Lower bounds from smaller clusters, for charges (+2, −1, −1, −1) of masses (10, 1.5, 1.5, 1) in a plane

Four point charges move in a continuous plane, with H = Σ pᵢ²/2mᵢ + Σᵢ<ⱼ qᵢqⱼ/rᵢⱼ and ħ = 1. Particles 1 to 4 have charges +2, −1, −1, −1 and masses 10, 1.5, 1.5, 1. E is the bottom of the spectrum, at zero total momentum, with identical particles symmetric in space. Labels such as 12 name groups of particles. Bound E by splitting H.

Bounds are rounded outwards (lower ones down, upper ones up), with each ν in the sums over pairs rounded down. Gaps, and percentages of them, come from the printed numbers.

If H is split into pieces, E is at least the sum of their ground energies. An attraction −g/r with kinetic energy νk²/2, where the momentum k is conjugate to the separation, has the ground energy −2g²/ν. An isolated pair has ν = 1/mᵢ + 1/mⱼ:
attracting pairs | g | ν | energy alone
12, 13 | 2 | 23/30 | −10.43
14 | 2 | 1.1 | −80/11

Drop the repulsions (23, 24, 34) and divide each particle's kinetic energy equally among its attractions. Rounded down, the pairs get ν₁₂ = ν₁₃ = 0.7; ν₁₄ = 31/30, so E ≥ −2[2 × 4/0.7 + 4/(31/30)] ≥ −30.600. Better, particle 1 gives 0.5 to 12 and 0.5 to 13. Then ν₁₂ = ν₁₃ = 0.7166; ν₁₄ = 1, and E ≥ −2[2 × 4/0.7166 + 4/1] ≥ −30.328.

At zero total momentum p₁ can be eliminated, and any combination Σcₙpₙ with cⱼ − cᵢ = 1 (and c₁ = 0) is conjugate to the separation of i and j. A semidefinite program picks
k₁₂ = p₂ + 0.065p₃ + 0.074p₄, ν₁₂ = 0.76
k₁₃ = 0.065p₂ + p₃ + 0.074p₄, ν₁₃ = 0.76
k₁₄ = 0.036p₂ + 0.036p₃ + p₄, ν₁₄ = 1.089
To three decimals, Σνk² is 0.765p₂² + 0.765p₃² + 1.097p₄² + 0.2p₂·p₃ + 0.198p₂·p₄ + 0.198p₃·p₄, and twice the kinetic energy is 0.767p₂² + 0.767p₃² + 1.1p₄² + 0.2p₂·p₃ + 0.2p₂·p₄ + 0.2p₃·p₄. Unrounded, the latter minus the former is positive semidefinite. So E ≥ −2[2 × 4/0.76 + 4/1.089] ≥ −28.399.

A triple can also keep part of a repulsion. Each takes a positive part of the kinetic form, which fixes its three ν (rounded here, with their shares of the isolated values; the rest of each is spent in triples that lack that pair). Its energy is at least inf (hφ)/φ for its Hamiltonian h and any φ > 0 (Barta). Here log φ is a polynomial of 255 terms in compactified distances, and Bernstein expansions verify the infimum. With optimized shares:
123: potential −1.2/r₁₂ − 1.2/r₁₃ + 1/r₂₃, with ν₁₂ = 0.4375 (57%), ν₁₃ = 0.4375 (57%), ν₂₃ = 0.6721 (50%). Its pair 12 alone would have −6.583, and the triple is above −8.0688.
124 (and likewise 134): potential −0.8/r₁₂ − 1/r₁₄ + 1/r₂₄, with ν₁₂ = 0.3292 (43%), ν₁₄ = 0.5500 (50%), ν₂₄ = 0.6788 (41%). Its pair 12 alone would have −3.888, and the triple is above −4.0604.
So E ≥ −8.0688 − 2 × 4.0604 ≥ −16.190.

From above, 200 correlated Gaussians give E ≤ −15.620, in ball arithmetic. Relative to that energy:
pieces | E ≥ | gap | seconds
pairs, equal shares | −30.600 | 96% | –
pairs, tuned shares | −30.328 | 94% | –
pairs, mixed momenta | −28.399 | 82% | 0.02
triples | −16.190 | 3.6% | 56
Thus −16.190 ≤ E ≤ −15.620, from the row for triples. Triples close 96% of the gap that pairs leave.

The rest is uncertified. The triples' own trial energies add up to −16.038, so up to about 27% of their gap comes from bounding them, and the rest from the splitting. With the repulsions dropped, the best triples would give about −28.3. In the Gaussian state the repulsion is 4.34 (23) and 3.62 (24, 34), or 62% of the pairs' gap of 12.779. Each triple's mean in that state exceeds its bound. The last column is the loss, relative to |E|, of the best splitting without that triple and its copies.
triple | mean | excess, over all copies | loss without it
123 | −7.8749 | 0.1939 | 32%
124 (×2) | −3.8726 | 0.3756 | 43%

The relaxations' optimal ⟨1/r⟩, beside the Gaussian state's:
pairs | coupling | pairs' optimum | triples' optimum | Gaussians
12, 13 | −2 | 10.5 | 8.2 | 8.51
14 | −2 | 7.35 | 3.3 | 2.58
23 | +1 | dropped | 3.8 | 4.34
24, 34 | +1 | dropped | 1.9 | 1.81